3-state Potts model on the fcc lattice, with J₁, J₂, J₃ and J₅

The infinite fcc lattice consists of the integer points (x, y, z) with x + y + z even, with metric R² = x² + y² + z². Each site has one of 3 colours s, and H = Σ J δ(sᵢ, sⱼ), counting each pair once, with couplings labelled by symmetry class.

class | R² | example | pairs per site
1 | 2 | (0,0,0) to (1,1,0) | 6
2 | 4 | (0,0,0) to (2,0,0) | 3
3 | 6 | (0,0,0) to (2,1,1) | 12
5 | 10 | (0,0,0) to (3,1,0) | 12

Bound the ground-state energy per site, E₀, for (J₁, J₂, J₃, J₅) = (−6, 2, 2, −1), (5, 3, −1, −1) and (3, 2, 1, −1).

With spatial averages P = ⟨δ(sᵢ, sⱼ)⟩, the energy per site is E = 6J₁P₁ + 3J₂P₂ + 12J₃P₃ + 12J₅P₅. An inequality that holds in every state of a small cluster can be averaged over all the cluster's symmetry images. That makes it a linear constraint on these moments in any configuration, periodic or not. Below, a, b, c, … are the values on a cluster's sites, in order, and brackets give the classes of their pairs. Each step adds a constraint that the last optimum violates, and minimizes E again. The steps were picked from a wider search, with the final certificate known.

For (−6, 2, 2, −1), E = −36P₁ + 6P₂ + 24P₃ − 12P₅. Term by term, E ≥ −48 at the moments (P₁, P₂, P₃, P₅) = (1, 0, 0, 1).
On the triangle a (0,0,0), b (1,1,0), c (−1,0,1) [ab, ac in class 1; bc in 3], weights −1, 1, 1 give ⟨Σ N²⟩ = 3 − 4P₁ + 2P₃ ≥ 1, or L₁ = 1 − 2P₁ + P₃ ≥ 0. Here N is the total weight of the sites of one colour, and 3 integers with a given sum have the least Σ N² when as equal as possible. It was −1 at the last optimum; now linear programming gives E ≥ −30 at (1/2, 0, 0, 1).
On the triangle a (0,0,0), b (3,1,0), c (0,2,0) [ac in 2; ab, bc in 5], weights 1, −1, 1 give ⟨Σ N²⟩ = 3 + 2P₂ − 4P₅ ≥ 1, or L₂ = 1 + P₂ − 2P₅ ≥ 0. It was −1; now E ≥ −24 at (1/2, 0, 0, 1/2).
On the centred triangle a (0,1,−1), b (−1,−1,0), c (0,0,0), d (1,0,1) [ac, bc, cd in 1; ab, ad, bd in 3], weights 1, 1, −1, 1 give ⟨Σ N²⟩ = 4 − 6P₁ + 6P₃ ≥ 1+1, or L₃ = 1 − 3P₁ + 3P₃ ≥ 0. It was −1/2; now E ≥ −22 at (2/3, 0, 1/3, 1/2).
On a (0,0,0), b (1,1,0), c (3,1,0), d (0,2,0), e (2,1,1) [ab, bd, be, ce in 1; ad, bc in 2; ae, de in 3; ac, cd in 5], weights 1, −1, −1, 1, 1 give ⟨Σ N²⟩ = 5 − 8P₁ + 4P₂ + 4P₃ − 4P₅ ≥ 1, or L₄ = 1 − 2P₁ + P₂ + P₃ − P₅ ≥ 0. It was −1/2, but (2/3, 1, 1/3, 1) still reaches −22.
On (0,0,0), (2,0,0), (0,1,1) [ac in 1; ab in 2; bc in 3], weights −1, 1, 1 give ⟨Σ N²⟩ = 3 − 2P₁ − 2P₂ + 2P₃ ≥ 1, or L₅ = 1 − P₁ − P₂ + P₃ ≥ 0. It was −1/3; now E ≥ −20 at (2/3, 2/3, 1/3, 2/3).
The certificate is E + 20 = 2L₃ + 12L₄ + 6L₅, in which no term is negative. From above, a search of periodic cells suggests colour 1 where z ≡ 0, 1 mod 4; otherwise colour 2 (4-site cell). Per cell 16 of 24, 8 of 12, 16 of 48 and 32 of 48 pairs are alike, which matches the optimum, so E₀ = −20.
Relative to the ordering energy (a uniformly random configuration’s energy minus this one’s), −6 + 20 = 14, the gap went 200%, 71%, 29%, 14%, 14%, 0, and dropping one constraint reopens it to 7.1% (L₃), 14% (L₄) or 14% (L₅). For general couplings the multipliers are 12J₅ − 6J₁ − 12J₃ on L₁, 2J₁ + J₂ + 8J₃ + 4J₅ on L₃, −12J₅ on L₄ and −3J₂ − 12J₅ on L₅. Varying J₅ alone, the proof holds for −1 ≤ J₅ ≤ −1/2.

For (5, 3, −1, −1), E = 30P₁ + 9P₂ − 12P₃ − 12P₅. With L₁ to L₅, E ≥ −18 at (0, 0, 1, 1/2).
On (0,0,0), (2,0,0), (1,2,1) [ab in 2; ac, bc in 3], weights 1, 1, −1 give ⟨Σ N²⟩ = 3 + 2P₂ − 4P₃ ≥ 1, or L₆ = 1 + P₂ − 2P₃ ≥ 0. It was −1; now E ≥ −15 at (0, 1, 1, 1).
On (0,0,0), (3,1,0), (0,1,1) [ac in 1; ab, bc in 5], weights 1, −1, 1 give ⟨Σ N²⟩ = 3 + 2P₁ − 4P₅ ≥ 1, or L₇ = 1 + P₁ − 2P₅ ≥ 0. It was −1; now E ≥ −12 at (0, 0, 1/2, 1/2).
On a (1,−1,0), b (0,0,0), c (2,0,0), d (1,1,0), e (1,0,1) [ab, ac, ae, bd, be, cd, ce, de in 1; ad, bc in 2], unit weights give ⟨Σ N²⟩ = 5 + 16P₁ + 4P₂ ≥ 4+4+1, or L₈ = −1 + 4P₁ + P₂ ≥ 0. It was −1; now E ≥ −9 at (0, 1, 1, 1/2).
On a (1,0,−1), b (0,1,−1), c (0,0,0), d (3,1,0), e (2,2,0), f (1,3,0), g (1,0,1), k (0,1,1) [ab, ac, bc, cg, ck, de, ef, gk in 1; ag, bk in 2; ad, ae, ak, be, bf, bg, dg, eg, ek, fk in 3; ce, df in a further class 4, with R² = 8; af, bd, cd, cf, dk, fg in 5], weights 1, 1, 1, −1, −1, −1, 1, 1 give ⟨Σ N²⟩ = 8 + 16P₁ + 4P₂ − 12P₃ − 12P₅ ≥ 1+1, or L₉ = 3 + 8P₁ + 2P₂ − 6P₃ − 6P₅ ≥ 0. It was −4; now E ≥ −5/2 at (1/4, 0, 1/2, 1/3).
The certificate is E + 5/2 = (7/2)L₈ + 2L₉ + (3/2)P₂. Take colour 1 where 4x + 3y − 2z ≡ 0, 1, 3, 10 mod 12; colour 2 for 6, 8, 9, 11; otherwise colour 3 (12-site cell). Per cell 18 of 72, 0 of 36, 60 of 144 and 60 of 144 pairs are alike, and the moments are (1/4, 0, 5/12, 5/12), so E₀ = −5/2.
Relative to the ordering energy, 5 + 5/2 = 15/2, the gap went 207%, 167%, 127%, 87%, 0, and dropping one constraint reopens it to 47% (L₈) or 87% (L₉). The simpler choice of colour 1 where x − z ≡ 0 mod 3; colour 2 for 1; otherwise colour 3 (3-site cell) has moments (1/6, 1/3, 1/2, 1/3), so the certificate's nonzero term is P₂ = 1/3, and it lies (3/2)·(1/3) = 1/2 above the lower bound.

For (3, 2, 1, −1), E = 18P₁ + 6P₂ + 12P₃ − 12P₅. With L₁ to L₉, E ≥ −12/5 at (1/5, 1/5, 0, 3/5).
On the tetrahedron a (0,0,0), b (3,1,0), c (0,2,0), d (1,1,2) [ac in 2; ad, cd in 3; bd in 4; ab, bc in 5], weights 1, −1, 1, 1 give ⟨Σ N²⟩ = 4 + 2P₂ + 4P₃ − 4P₅ − 2P₄ ≥ 1+1, or 1 + P₂ + 2P₃ − 2P₅ − P₄ ≥ 0. On a (1,0,−1), b (0,1,−1), c (2,0,0), d (0,2,0), e (2,2,0), f (1,0,1), g (0,1,1) [ab, ac, bd, cf, dg, fg in 1; af, bg, ce, de in 2; ad, ae, ag, bc, be, bf, cg, df, ef, eg in 3; cd in 4], unit weights give ⟨Σ N²⟩ = 7 + 12P₁ + 8P₂ + 20P₃ + 2P₄ ≥ 9+4+4, or −5 + 6P₁ + 4P₂ + 10P₃ + P₄ ≥ 0. Adding these two cancels P₄ and leaves L₁₀ = −4 + 6P₁ + 5P₂ + 12P₃ − 2P₅ ≥ 0. It was −3; now E ≥ 0 at (0, 1, 0, 1/2).
On a (1,0,−1), b (1,−1,0), c (0,0,0), d (2,0,0), e (−1,1,0), f (1,1,0), g (0,2,0), k (−1,0,1), l (1,0,1), m (0,1,1), o (1,2,1), p (0,0,2), r (1,1,2) [ab, ac, ad, af, bc, bd, bl, ce, cf, ck, cl, cm, df, dl, eg, ek, em, fg, fl, fm, fo, gm, go, km, kp, lm, lp, lr, mo, mp, mr, or, pr in 1; al, bf, cd, cg, cp, ef, fr, kl, lo in 2; ae, ag, am, bk, bm, bp, co, cr, dm, do, dr, el, eo, ep, fk, fp, gk, gl, gr, kr, op in 3; ak, ao, be, br, dg, dp, er, gp, ko in 4; ap, ar, bg, bo, de, dk in 5], weights −1, −1, 2, −1, 2, 2, 2, 2, 2, 1, 2, 2, 2 give ⟨Σ N²⟩ = 40 + 138P₁ + 36P₂ + 66P₃ − 24P₅ ≥ 36+25+25, or L₁₁ = −23 + 69P₁ + 18P₂ + 33P₃ − 12P₅ ≥ 0. It was −11; now E ≥ 137/107 at (61/214, 61/214, 115/642, 275/428).
On a (1,0,−3), b (1,0,−1), c (1,−3,0), d (1,−1,0), e (−2,0,0), f (0,0,0), g (2,0,0), k (4,0,0), l (1,1,0), m (1,3,0), o (1,0,1), p (1,0,3), with [ab] for δ(a, b), add these lines, whose means follow the arrows:
  5([bd] + [bf] + [bg] + [bl] + [df] + [dg] + [do] + [fl] + [fo] + [gl] + [go] + [lo]) → 60P₁
  5([bo] + [dl] + [fg]) − 2([ab] + [cd] + [ef] + [gk] + [lm] + [op]) → 3P₂
  −2([ad] + [af] + [ag] + [al] + [bc] + [be] + [bk] + [bm] + [cf] + [cg] + [co] + [de] + [dk] + [dp] + [el] + [eo] + [fm] + [fp] + [gm] + [gp] + [kl] + [ko] + [lp] + [mo]) → −48P₅
Over 3¹² states the least sum is −10, so L₁₂ = 10 + 60P₁ + 3P₂ − 48P₅ ≥ 0. It was −617/214; now E ≥ 1419/775 at (1337/4650, 24/155, 343/1550, 179/310).
On the sites of L₁₂, add:
  6([bd] + [bf] + [bg] + [bl] + [df] + [dg] + [do] + [fl] + [fo] + [gl] + [go] + [lo]) → 72P₁
  8([bo] + [dl] + [fg]) − 2([ab] + [cd] + [ef] + [gk] + [lm] + [op]) → 12P₂
  −3([ad] + [af] + [ag] + [al] + [bc] + [be] + [bk] + [bm] + [cf] + [cg] + [co] + [de] + [dk] + [dp] + [el] + [eo] + [fm] + [fp] + [gm] + [gp] + [kl] + [ko] + [lp] + [mo]) → −72P₅
Over 3¹² states the least sum is −18, so L₁₃ = 3 + 12P₁ + 2P₂ − 12P₅ ≥ 0. It was −131/775; now E ≥ 2013/1072 at (1787/6432, 143/536, 383/2144, 1227/2144).
The certificate is E − 2013/1072 = (525/536)L₁₀ + (1/134)L₁₁ + (37/268)L₁₂ + (297/1072)L₁₃. Take colour 1 where z ≡ 0 mod 3; colour 2 for 2; otherwise colour 3 (3-site cell). Per cell 6 of 18, 6 of 9, 0 of 36 and 24 of 36 pairs are alike, and the moments are (1/3, 2/3, 0, 2/3), so 2013/1072 ≤ E₀ ≤ 2. The gap, (1/134)·4 + (297/1072)·(1/3) = 131/1072, comes from L₁₁ = 4 and L₁₃ = 1/3. The search did not close it.
Relative to the ordering energy, 8 − 2 = 6, the gap went 73%, 33%, 12%, 2.8%, 2.0%, and dropping one constraint widens it to 22% (L₁₀), 2.4% (L₁₁), 8.6% (L₁₂) or 2.8% (L₁₃). The simpler choice of colour 1 everywhere has moments (1, 1, 1, 1), so the certificate's nonzero terms are L₁₀ = 17, L₁₁ = 85, L₁₂ = 25 and L₁₃ = 5, and it lies (525/536)·17 + (1/134)·85 + (37/268)·25 + (297/1072)·5 = 23715/1072 above the lower bound.

The searches whose results were kept took 2 s.